A three-state model of the quadrupole moment Θ_xx of borirene, bounded by hand

Borirene, C₂H₃B, is the planar ring BH–CH–CH, numbered 1 to 3 in that order. The ring atoms lie on a circle in the yz plane, with z pointing from its centre to B1 and numbers increasing from +z towards +y, and outside bonds are radial. Its bonds, and their symmetric copies, are B1–C2 = 1.48, C2–C3 = 1.34, B–H = 1.19 and C–H = 1.09 Å. Take the Coulomb Hamiltonian Ĥ of 2 π electrons (18 more are frozen) in 3 orbitals: π₁² of Hartree–Fock (RHF) in cc-pVDZ, and the 2 virtual π combinations closest to the STO-3G space. A is the quadrupole moment Θ_xx, ½Σq(3x² − r²) over all charges q, about the centre of nuclear charge (in ea₀²).

Keep only the RHF determinant Φ and the normalized parts π₁² → π₂² of ĤΦ and π₁ → π₃ of AΦ. In that order, rounding defines a finite model. With rows separated by semicolons, the energy above Φ's, in 0.01 Eh, is
H = [0, 12, 0; 12, 82, 9; 0, 9, 49],
and A = −0.688 + 0.1B, with
B = [0, 0, 2; 0, 27, 0; 2, 0, 14].
Enclose ⟨B⟩ in the lowest eigenvector ψ of H, whose eigenvalue is E₀. Bounds are rounded outwards.

The bounds on s² and 2sΔ, and the second proof's energy U, are rounded up before they are used. Widths and the percentage come from the printed numbers.

Without its first row and column, H has Gershgorin discs that start at 82 − 9 = 73 and 49 − 9 = 40. By interlacing, its second eigenvalue is at least β = 40. The discs of B give −2 ≤ B ≤ 27. A trial vector with mean energy U and variance σ² is within an angle of ψ whose sine s obeys s² ≤ σ²/(σ² + (β − U)²). If B has mean b and variance Δ² in it, splitting ψ along and across it gives b − 2sΔ − s²(b + 2) ≤ ⟨B⟩ ≤ b + 2sΔ + s²(27 − b).

Φ itself has U = b = 0, σ² = 12² = 144 and Δ² = 2² = 4. So s² ≤ 144/(144 + 40²) ≈ 0.0826, 2sΔ ≤ 1.15, and ⟨B⟩ lies in [−1.4, 3.4].

First-order perturbation theory gives (1, −12/82, 0/49), and 20 times that rounds to v = (20, −3, 0). Then v·v = 409, Hv = (−36, −6, −27) and Bv = (0, −81, 40), so U = −702/409 ≈ −1.71638, σ² = 2061/409 − U² ≈ 2.0932, b = 243/409 ≈ 0.594 and Δ² = 8161/409 − b² ≈ 19.60. So s² ≤ 2.0932/(2.0932 + 41.716²) ≈ 0.00121, 2sΔ ≤ 0.309, and ⟨B⟩ lies in [0.28, 0.94].

Correcting each entry but the first by its residual over H_ii − U gives (20, −3 + 11.1/83.7, 27/50.7), and 5 times that rounds to v = (100, −14, 3). Then v·v = 10205, Hv = (−168, 79, 21) and Bv = (6, −378, 242), so U = −17843/10205 ≈ −1.748457, σ² = 34906/10205 − U² ≈ 0.36338, b = 6618/10205 ≈ 0.649 and Δ² = 201484/10205 − b² ≈ 19.32. So s² ≤ 0.36338/(0.36338 + 41.748²) ≈ 0.000209, 2sΔ ≤ 0.128, and ⟨B⟩ lies in [0.51, 0.79].

Correcting each entry but the first by its residual over H_ii − U gives (100, −14 − 54.5/83.7, 3 − 26.2/50.7), and 5 times that rounds to v = (500, −73, 12). Then v·v = 255473, Hv = (−876, 122, −69) and Bv = (24, −1971, 1168), so U = −447734/255473 ≈ −1.75256876, σ² = 787021/255473 − U² ≈ 0.0091453, b = 169899/255473 ≈ 0.665 and Δ² = 5249641/255473 − b² ≈ 20.11. So s² ≤ 0.0091453/(0.0091453 + 41.753²) ≈ 5.25×10⁻⁶, 2sΔ ≤ 0.0206, and ⟨B⟩ lies in [0.644, 0.686].

A second proof needs no gap. If H + λB − L is positive, its mean in ψ gives λ⟨B⟩ ≥ L − E₀ ≥ L − U, with U = −1.75256 from the last v. Each L is just under the lowest eigenvalue of H + λB, found numerically, at the best of 12 round λ of each sign. For λ = 0.02 and L = −1.7394 that matrix is [1.7394, 12, 0.04; 12, 84.2794, 9; 0.04, 9, 51.0194]. Eliminating from the last row up, exactly but shown rounded, leaves [1.739369, 11.992944; 11.992944, 82.691769], and finally 1.739369 − 11.992944²/82.691769 ≈ 9×10⁻⁶. All pivots are positive, so ⟨B⟩ ≥ (−1.7394 + 1.75256)/0.02 = 0.658.

For λ = −0.02 and L = −1.76637 that matrix is [1.76637, 12, −0.04; 12, 83.22637, 9; −0.04, 9, 50.48637]. Eliminating from the last row up, exactly but shown rounded, leaves [1.766338, 12.007131; 12.007131, 81.621977], and finally 1.766338 − 12.007131²/81.621977 ≈ 1×10⁻⁵. All pivots are positive, so ⟨B⟩ ≤ (−1.76637 + 1.75256)/(−0.02) = 0.6905.

The second proof's interval is 1.3 times narrower than the first proof's best. Together they put ⟨B⟩ in [0.658, 0.686], and this model's ⟨A⟩ in [−0.6222, −0.6194] ea₀². Diagonalization (uncertified) gives E₀ = −1.75275, a second eigenvalue of 46.9 against β = 40, and ⟨B⟩ = 0.674, of whose size the width is 4.2%. With all ¹A₁ states of these orbitals, ⟨A⟩ would be −0.62; the bounds cover neither the truncation nor the rounding.